Random springs in a harmonic simple cubic lattice: the zero-point energy

Atoms of mass 1 on the infinite simple cubic lattice have one displacement x each. A site has 6 neighbours. A bond costs ½K(x_i − x_j)², with K = 1. Independently, with probability 1/4, each bond has its stiffness multiplied by 4.
Bound the quantum ground-state energy per atom, e, with ħ = 1.

Bounds and ranges, including those in percent, are rounded outwards (lower ends down, upper ends up). Gaps and other percentages come from the printed bounds.

Let ξ = 1 or 4 be the factor on a bond's stiffness, so that ξ_k = ⟨ξᵏ⟩ = 7/4, 19/4, 67/4, 259/4, 1027/4. With D the force-constant matrix in mass-weighted coordinates, e = ½ tr √D per atom. This is 1.19376 to 1.19381 if every ξ = 1, and 2.38752 to 2.38762 if every ξ = 4. It is jointly concave in the ξ's and, as a trace norm, jointly convex in their square roots. By Jensen's inequality, the uniform crystal with ξ = 7/4 gives e ≤ 1.5793, and that with ξ = 25/16 = ⟨√ξ⟩² gives e ≥ 1.4922. The latter is also the energy of two pure domains, up to rounding.

At most μ₀ = 1 mode per atom can have ω > 0. The moments μ_k = tr Dᵏ per atom are sums over closed walks on the springs. Staying on one has the weight K(1/m_i + 1/m_j), and stepping to another at the same atom ±K/m. Using one bond j times brings a factor ξ_j:
μ₁ = 6ξ₁ = 21/2
μ₂ = 12ξ₂ + 30ξ₁² = 1191/8
μ₃ = 24ξ₃ + 180ξ₁ξ₂ + 120ξ₁³ = 20331/8
μ₄ = 48ξ₄ + 480ξ₁ξ₃ + 270ξ₂² + 1500ξ₁²ξ₂ + 384ξ₁⁴ = 779067/16
μ₅ = 96ξ₅ + 1200ξ₁ξ₄ + 1500ξ₂ξ₃ + 5100ξ₁²ξ₃ + 5700ξ₁ξ₂² + 8640ξ₁³ξ₂ + 1200ξ₁⁵ = 64402317/64

Now 2e sums ω over the modes, and μ_k sums ω²ᵏ. By Hölder's inequality, e ≤ ½√(μ₀μ₁) ≤ 1.6202 and e ≥ ½√(μ₁³/μ₂) ≥ 1.3942. Polynomials that are nonnegative for ω ≥ 0 and have no odd power beyond ω, summed over the modes, do better:
(ω − 3)²(ω − 4)²(ω² + 14ω + 61) = ω⁶ − 62ω⁴ + 2245ω² − 8232ω + 8784 ≥ 0, so 16464e ≤ 8784μ₀ + 2245μ₁ − 62μ₂ + μ₃, or e ≤ 1.5591.
ω(ω − 3)²(ω − 5)²(79ω³ + 1264ω² + 7201ω + 15360) = 79ω⁸ − 5597ω⁶ + 145549ω⁴ − 2066175ω² + 3456000ω ≥ 0, so 6912000e ≥ 2066175μ₁ − 145549μ₂ + 5597μ₃ − 79μ₄, or e ≥ 1.5051.

Such polynomials with n double roots need the moments up to μ_2n, and the best roots are Gauss nodes. The moments are exact, from an expansion in the fluctuations of ξ with the listed number of terms.
n | μ_2n/μ_(2n−1) | terms | e ≥ | e ≤ | gap/upper bound | seconds from n − 1 to n
2 | 19.2 | 262 | 1.511 | 1.556 | 2.9% | 0.003
3 | 21.8 | 3290 | 1.5344 | 1.5486 | 0.92% | 0.01
4 | 23.4 | 39965 | 1.5406 | 1.5469 | 0.41% | 0.1
5 | 24.6 | 477243 | 1.5431 | 1.5463 | 0.21% | 3
In all, 1.5431 ≤ e ≤ 1.5463.

The random mixture lies 3.4% to 3.7% above two pure domains. At other probabilities, with n = 4:
probability | μ₁ | μ₂ | e ≥ | e ≤ | excess over domains
0.1 | 7.8 | 80.7 | 1.3351 | 1.3406 | 1.6% to 2.1%
0.5 | 15 | 289.5 | 1.8535 | 1.8592 | 3.5% to 3.9%
0.75 | 19.5 | 463.875 | 2.1327 | 2.1375 | 2.0% to 2.4%
0.9 | 22.2 | 584.7 | 2.2866 | 2.2910 | 0.8% to 1.1%